Ground-state bootstrap of three planar rotors with antiferromagnetic coupling

The angles φⱼ have period 2π, and nⱼ = −i ∂/∂φⱼ has no cut-off. H = n₁² + n₂² + 0.5n₃² + V, with
  V = 3 cos(φ₁ − φ₃) + 3 cos(φ₁ − φ₂) + 2 cos 3φ₁ + 2 cos 3φ₂ + 2 cos 3φ₃.
Bound the ground energy E₀ on both sides.

Bounds are rounded outwards (lower ones down, upper ones up). Gaps and growth factors come from the printed numbers.

The ground state is invariant under (φ₁, φ₂, φ₃) → (−φ₁, −φ₂, −φ₃). For an angle θ, write i[H, θ] = 2κm with [θ, m] = i, and V′ = i[m, V]. The stationarity of m sin tθ is the recursion 2κt⟨m cos tθ m⟩ = ⟨V′ sin tθ⟩ − ½κt³⟨cos tθ⟩. For instance, at t = 1:
  θ = 3φ₁: κ = 9, m = (1/3)n₁, V′ = −sin(φ₁ − φ₃) − sin(φ₁ − φ₂) − 2 sin 3φ₁
    ⟨m cos θ m⟩ = (−2 − 9⟨cos 3φ₁⟩ − ⟨cos(2φ₁ + φ₂)⟩ − ⟨cos(2φ₁ + φ₃)⟩ + ⟨cos(4φ₁ − φ₃)⟩ + ⟨cos(4φ₁ − φ₂)⟩ + 2⟨cos 6φ₁⟩)/36
  θ = φ₁ − φ₃: κ = 1.5, m = (2n₁ − n₃)/3, V′ = −3 sin(φ₁ − φ₃) − 2 sin(φ₁ − φ₂) − 4 sin 3φ₁ + 2 sin 3φ₃
    ⟨m cos θ m⟩ = (−6 − 3⟨cos(φ₁ − φ₃)⟩ − 4⟨cos(φ₂ − φ₃)⟩ − 8⟨cos(2φ₁ + φ₃)⟩ − 4⟨cos(φ₁ + 2φ₃)⟩ + 6⟨cos(2φ₁ − 2φ₃)⟩ + 4⟨cos(2φ₁ − φ₂ − φ₃)⟩ + 8⟨cos(4φ₁ − φ₃)⟩ + 4⟨cos(φ₁ − 4φ₃)⟩)/12
  θ = φ₁ − φ₂: κ = 2, m = 0.5n₁ − 0.5n₂, V′ = −1.5 sin(φ₁ − φ₃) − 3 sin(φ₁ − φ₂) − 3 sin 3φ₁ + 3 sin 3φ₂
    ⟨m cos θ m⟩ = (−6 − 4⟨cos(φ₁ − φ₂)⟩ − 3⟨cos(φ₂ − φ₃)⟩ − 6⟨cos(2φ₁ + φ₂)⟩ − 6⟨cos(φ₁ + 2φ₂)⟩ + 3⟨cos(2φ₁ − φ₂ − φ₃)⟩ + 6⟨cos(2φ₁ − 2φ₂)⟩ + 6⟨cos(4φ₁ − φ₂)⟩ + 6⟨cos(φ₁ − 4φ₂)⟩)/16

For a real periodic F, H is the local energy ε = (H exp F)/exp F plus a positive form in the operators ∂ⱼ − ∂ⱼF. Take
  F = −0.58 cos(φ₁ − φ₃) − 0.54 cos(φ₁ − φ₂) − 0.16 cos 3φ₁ − 0.19 cos 3φ₂ − 0.3 cos 3φ₃
  ∂₁F = 0.58 sin(φ₁ − φ₃) + 0.54 sin(φ₁ − φ₂) + 0.48 sin 3φ₁
  ∂₂F = −0.54 sin(φ₁ − φ₂) + 0.57 sin 3φ₂
  ∂₃F = −0.58 sin(φ₁ − φ₃) + 0.9 sin 3φ₃
  ε = −1.02405 + 2.13 cos(φ₁ − φ₃) + 1.92 cos(φ₁ − φ₂) − 0.3132 cos(φ₂ − φ₃) + 0.56 cos 3φ₁ − 0.2592 cos(2φ₁ + φ₂) − 0.2784 cos(2φ₁ + φ₃) − 0.3078 cos(φ₁ + 2φ₂) − 0.261 cos(φ₁ + 2φ₃) + 0.29 cos 3φ₂ + 0.65 cos 3φ₃ + 0.2523 cos(2φ₁ − 2φ₃) + 0.3132 cos(2φ₁ − φ₂ − φ₃) + 0.2916 cos(2φ₁ − 2φ₂) + 0.2784 cos(4φ₁ − φ₃) + 0.2592 cos(4φ₁ − φ₂) + 0.261 cos(φ₁ − 4φ₃) + 0.3078 cos(φ₁ − 4φ₂) + 0.1152 cos 6φ₁ + 0.16245 cos 6φ₂ + 0.2025 cos 6φ₃
A sum of squares proves ε ≥ −5.1, so E₀ ≥ −5.1.

At level L, an operator O combines products of up to L of V's exponentials, and of up to L − 1 with one nⱼ. Every state has ⟨O†O⟩ ≥ 0, and the ground state is stationary and has ⟨O†[H, O]⟩ ≥ 0 too. The least and greatest ⟨H⟩ that they allow bound E₀, by exactly checked semidefinite duals. The gap is from the lower bound to the best trial energy, relative to the energy gained from V, −E₀ ≈ 3.94.

L | operators | lower, from ⟨O†O⟩ alone | lower | upper | gap | seconds
1 | 14 | −5.92 | −5.37 | none | 0.36 | 0.1
2 | 94 | −3.999 | −3.965 | 2.63 | 0.0061 | 70

Trial states give E₀ ≤ −3.53 (a product state) and E₀ ≤ −3.941 (all |nⱼ| ≤ 13). With constraints left out at level 2:

restriction | lower | distance from the best trial energy grows by
no new operator uses 3φ₁ | −4.015 | ×3.1
no new operator uses φ₁ − φ₂ | −4.14 | ×8.3
no new operator uses 3φ₂ | −4.034 | ×3.9

The constraints bound other means too. The last two columns are uncertified.

mean of | certified at level 2, with ⟨H⟩ ≤ the trial energy | an optimum of ⟨O†O⟩ ≥ 0 at level 1 | product state
cos(φ₁ − φ₂) | [−0.722, −0.682] | −0.79 | −0.65
cos(φ₁ − φ₃) | [−0.743, −0.708] | −0.82 | −0.71

Second-order perturbation theory gives −6.14, which is provably too low. The harmonic approximation min V + ½Σω, with min V ≈ −9.888 and ω ≈ 4.32, 5.78, 6.52, gives −1.578, which is provably too high.